Ground-state bootstrap of a double well coupled to three harmonic modes

On the whole of ℝ⁴, with ħ = 1, H = ½(p_x² + p_y² + p_z² + p_w²) + V and
  V = 0.25(x² − 3)² + (y − x/2)² + (z − y)² + 0.5(w − x)².
Bound the ground energy E₀ on both sides.

Bounds, including derived ones, are rounded outwards (lower ones down, upper ones up). Widths, growth factors and percentages come from the printed numbers, and keep two significant digits.

Expanded, V = 0.25x⁴ − 0.75x² − xy − xw + 2y² − 2yz + z² + 0.5w² + 2.25. The ground state is invariant under (x, y, z, w) → (−x, −y, −z, −w). The partial derivatives of V are
  V_x = x³ − 1.5x − y − w
  V_y = −x + 4y − 2z
  V_z = −2y + 2z
  V_w = −x + w
Stationarity, ⟨[H, O]⟩ = 0, gives
  O = xp_x: ⟨p_x²⟩ = ⟨x⁴⟩ − 1.5⟨x²⟩ − ⟨xy⟩ − ⟨xw⟩
  O = yp_y: ⟨p_y²⟩ = −⟨xy⟩ + 4⟨y²⟩ − 2⟨yz⟩
  O = zp_z: ⟨p_z²⟩ = −2⟨yz⟩ + 2⟨z²⟩
  O = wp_w: ⟨p_w²⟩ = −⟨xw⟩ + ⟨w²⟩
  O = xp_y − yp_x: −⟨x³y⟩ − ⟨x²⟩ + 5.5⟨xy⟩ − 2⟨xz⟩ + ⟨y²⟩ + ⟨yw⟩ = 0
  O = xp_z − zp_x: −⟨x³z⟩ − 2⟨xy⟩ + 3.5⟨xz⟩ + ⟨yz⟩ + ⟨zw⟩ = 0
So E₀ = ⟨ε⟩, with ε = 0.75x⁴ − 1.5x² − 2xy − 2xw + 4y² − 4yz + 2z² + w² + 2.25.

Every state has ⟨O†O⟩ ≥ 0, and the ground state also has ⟨O†[H, O]⟩ ≥ 0, as O cannot lower its energy. For O = ∂_x + W, with a polynomial W, these are ⟨P⟩ ≥ 0 and ⟨N⟩ ≥ 0, where
  P = xV_x + W² − W_x, N = ½V_xx − 2WV_x + 0.5|∇W|², and likewise in the other variables.

From below:
  O = ∂_x + 0.95x − 0.41y − 0.15z − 0.6w: P₁ = x⁴ − 0.5975x² − 1.779xy − 0.285xz − 2.14xw + 0.1681y² + 0.123yz + 0.492yw + 0.0225z² + 0.18zw + 0.36w² − 0.95
  O = ∂_y − 0.41x + 1.8y − 0.67z − 0.12w: P₂ = 0.1681x² − 2.476xy + 0.5494xz + 0.0984xw + 7.24y² − 4.412yz − 0.432yw + 0.4489z² + 0.1608zw + 0.0144w² − 1.8
  O = ∂_z − 0.15x − 0.67y + 1.2z − 0.09w: P₃ = 0.0225x² + 0.201xy − 0.36xz + 0.027xw + 0.4489y² − 3.608yz + 0.1206yw + 3.44z² − 0.216zw + 0.0081w² − 1.2
  O = ∂_w − 0.6x − 0.12y − 0.09z + 0.76w: P₄ = 0.36x² + 0.144xy + 0.108xz − 1.912xw + 0.0144y² + 0.0216yz − 0.1824yw + 0.0081z² − 0.1368zw + 1.5776w² − 0.76
  ε − 0.5P₁ − 0.5P₂ − 0.5P₃ − 0.5P₄ = 0.25x⁴ − 1.47655x² − 0.045xy − 0.0062xz − 0.0367xw + 0.0643y² − 0.0623yz + 0.0009yw + 0.04025z² + 0.006zw + 0.01995w² + 4.605
This equals 2.3 + Σ vᵀGv, where the positive pivots of G's Gaussian elimination show that it is a sum of squares:
  v = (x², 1), G = [0.25, −0.753275; −0.753275, 2.305], pivots ≈ 0.25, 0.035
  v = (w, z, y, x), G = [0.01995, 0.003, 0.00045, −0.01835; 0.003, 0.04025, −0.03115, −0.0031; 0.00045, −0.03115, 0.0643, −0.0225; −0.01835, −0.0031, −0.0225, 0.03], pivots ≈ 0.020, 0.040, 0.040, 5.7×10⁻⁴
Hence E₀ ≥ 2.3.

Give weight 1 to x and weight 2 to y, z, w and each momentum. Both conditions, for all O up to a total weight, and stationarity, for products of two such O, form a semidefinite program in the moments. Its least and greatest ⟨H⟩ bound E₀, and its duals are checked exactly. The width between the bounds is relative to the zero-point energy, E₀ − min V ≈ 3.32.

constraints | free moments | lower | upper | width | seconds
⟨V⟩ with position moments only | 11 | 0 | none | — | 0.01
weight 2, without ⟨O†[H, O]⟩ ≥ 0 | 8 | 2.38 | none | — | 0.01
weight 2 (10 operators) | 8 | 2.38 | 3.94 | 0.47 | 0.03
weight 3 (18 operators) | 24 | 3.17 | 3.94 | 0.23 | 0.06
weight 4 (54 operators) | 62 | 3.3148 | 3.327 | 0.0037 | 1
weight 5 (90 operators) | 172 | 3.315980 | 3.3186 | 7.9×10⁻⁴ | 12

Trial states give E₀ ≤ 3.51 (Hartree product) and E₀ ≤ 3.316050 (26 oscillator states a variable). The bootstrap's upper bound passes the first at weight 4.

With constraints left out at weight 4, each bound's distance from the opposite end of the best interval, [3.315980, 3.316050], grows by the factor in brackets:

restriction | lower | upper
momenta appear in no product | 2.96 (×280) | 3.94 (×57)
no product of two momenta | 3.294 (×18) | 3.58 (×24)
⟨O†O⟩ only without momenta | 2.56 (×600) | 3.60 (×26)
no O of weight 4 acts on y | 3.3106 (×4.4) | 3.370 (×4.9)
no O of weight 4 acts on w | 3.3109 (×4.1) | 3.351 (×3.2)

The same constraints bound other means. The further columns are uncertified.

mean of | certified at weight 4 | a loose optimum at weight 2, without ⟨O†[H, O]⟩ ≥ 0 | Hartree product state
x² | [2.481, 2.541] | 3.012 | 2.59
y² | [0.882, 0.907] | 0.97 | 0.85
z² | [1.033, 1.061] | 1.11 | 0.95
w² | [2.760, 2.856] | 3.10 | 2.88
xy | [1.155, 1.196] | 1.36 | 1.19
zw | [1.123, 1.175] | 1.28 | 1.19
yw | [1.131, 1.179] | 1.30 | 1.19
x⁴ | [8.30, 8.57] | 9.075 | 8.69
p_x² | [1.124, 1.174] | 0.49 | 1.22

The loose optimum has ⟨x⁴⟩/⟨x²⟩² = 1.00, as if |x| took a single value, while the true ratio is in [1.28, 1.40]. A Gaussian with variances 0.2, 0.25, 0.35 and 0.5, centred at (1.6, 0.78, 0.78, 1.6), gives E₀ ≤ 3.529, above the best upper bound by 6.4% of the zero-point energy. The harmonic approximation min V + ½Σω, with min V ≈ 0 and ω ≈ 0.827, 0.941, 2.232, 2.819, gives 3.4095, which is provably too high.